Bounds on the addition energy of an 11-site piece of the triangular lattice in the Hubbard model

The sites, with one orbital each, lie on a triangular grid:

 1   2   3   4   5
           6   7
     8   9  10
      11

The 16 nearest-neighbour bonds are 1–2–3–4–5, 6–7, 8–9–10, 3–6, 4–6, 4–7, 5–7, 6–9, 6–10, 7–10, 8–11 and 9–11. The Hamiltonian is H = −Σ tᵢⱼhᵢⱼ + U Σ nᵢ↑nᵢ↓, where hᵢⱼ = Σσ (c†ᵢσ cⱼσ + h.c.) hops along a bond. The hopping tᵢⱼ is 0.3 on 3–6, and 1 on the other bonds, with U = 6.

E(N) is the lowest energy of this finite lattice model with N electrons and any spin. We bound Δ = E(7) + E(5) − 2E(6).

Bounds are rounded outwards (lower ones down, upper ones up). Differences and percentages come from the printed numbers.

The one-electron levels are −3.373, −2.099, −1.426, −0.757, −0.236, 0.679, 1 (twice), 1.356, 1.882 and 1.973, so six free electrons close a shell below a gap of 0.669. Site by site, the frontier orbitals are (0.46, 0.65, 0.47, 0.04, −0.12, −0.08, −0.21, 0.17, 0.07, −0.15, 0.17) at −1.426 and (0.23, 0.18, −0.10, −0.34, −0.44, 0.29, 0.001, −0.36, 0.09, 0.50, −0.36) at −0.757.

energy | N = 5 | N = 6 | N = 7 | second difference
free electrons | −12.370 | −13.796 | −14.553 | 0.669
least interaction energy | 0 | 0 | 0 | 0
best determinant found (upper bounds) | −9.380 | −9.415 | −9.066 | 0.384
Lanczos vector (upper bounds) | −10.496 | −10.938 | −10.881 | 0.499

The Lanczos vectors have spins 1/2, 0 and 1/2. To prove Δ > 0, lower bounds on E(5) and E(7) must add up to more than 2×(−10.938) = −21.876. For each N we minimize ⟨H⟩ over moments for which ⟨A†B⟩ is a positive semidefinite matrix and ⟨A†(Σnᵢ − N)⟩ = 0, averaging over the symmetry (8↔11), and verify the dual solution in interval arithmetic. For N = 5 and 7 every multiplet has a member with total Sᶻ = ½, so that is fixed too. Rung 0 draws A and B from 1, cᵢσ, nᵢ, nᵢ↑nᵢ↓, cᵢ↑cᵢ↓ and the spins Sᵢ, and each later rung adds a family, all together with adjoints, spin-rotated images and i ↔ j.

rung | added | most moments | seconds | E(5) ≥ | E(6) ≥ | E(7) ≥ | Δ ≥ | Δ ≤
0 | – | 625 | 0.4 | −12.370 | −13.796 | −14.553 | −5.047 | 6.215
1 | nᵢ↓cᵢ↑ on the 11 sites | 899 | 0.9 | −11.217 | −12.032 | −12.037 | −1.378 | 2.687
2 | Sᶻᵢcⱼ↑ + S⁻ᵢcⱼ↓ on the 16 bonds | 2602 | 16 | −10.702 | −11.242 | −11.201 | −0.027 | 1.107
3 | Sᵢ×Sⱼ on the 16 bonds | 2885 | 22 | −10.702 | −11.242 | −11.201 | −0.027 | 1.107

No rung decides the sign of Δ, which the trial states put at 0.499. The last brackets on the three energies are 0.206, 0.304 and 0.320 wide, which makes that on Δ 1.134 wide, or 227% of the trial states' |Δ|.

Rung 3 gives these bounds when it is told less about the sector.

rung 3 with | E(5) ≥ | E(6) ≥ | E(7) ≥ | Δ ≥ | Δ ≤
no condition on Sᶻ | −10.745 | −11.242 | −11.252 | −0.121 | 1.107
only ⟨Σnᵢ⟩ = N | −10.746 | −11.243 | −11.252 | −0.122 | 1.109

These are some of the last rung's uncertified moments, with the symmetry-averaged trial states' in brackets.

moment | N = 5 | N = 6 | N = 7
⟨n₁⟩ | 0.310 (0.297) | 0.506 (0.597) | 0.678 (0.648)
⟨n₂⟩ | 0.510 (0.502) | 0.597 (0.644) | 0.661 (0.669)
⟨n₃⟩ | 0.385 (0.339) | 0.589 (0.644) | 0.674 (0.656)
⟨n₄⟩ | 0.515 (0.520) | 0.562 (0.530) | 0.614 (0.598)
⟨n₅⟩ | 0.356 (0.364) | 0.464 (0.398) | 0.641 (0.640)
⟨n₆⟩ | 0.465 (0.462) | 0.507 (0.482) | 0.577 (0.570)
⟨n₇⟩ | 0.503 (0.508) | 0.549 (0.549) | 0.590 (0.589)
Σ⟨nᵢ↑nᵢ↓⟩ | 0.131 (0.165) | 0.192 (0.234) | 0.257 (0.303)

Around other electron numbers, rung 2 gives:

N | E(N) ≥ | E(N) ≤ | Δ ≥ | trial Δ | Δ ≤
2 | −6.252 | −6.219 | – | – | –
3 | −8.113 | −8.035 | 0.170 | 0.389 | 0.545
4 | −9.648 | −9.462 | 0.109 | 0.393 | 0.765
5 | −10.702 | −10.496 | 0.102 | 0.592 | 1.004
6 | −11.242 | −10.938 | −0.027 | 0.499 | 1.107
7 | −11.201 | −10.881 | −0.303 | 0.444 | 1.084
8 | −10.823 | −10.380 | −0.279 | 0.472 | 1.358
9 | −9.838 | −9.407 | −0.213 | 0.815 | 1.677
10 | −8.204 | −7.619 | – | – | –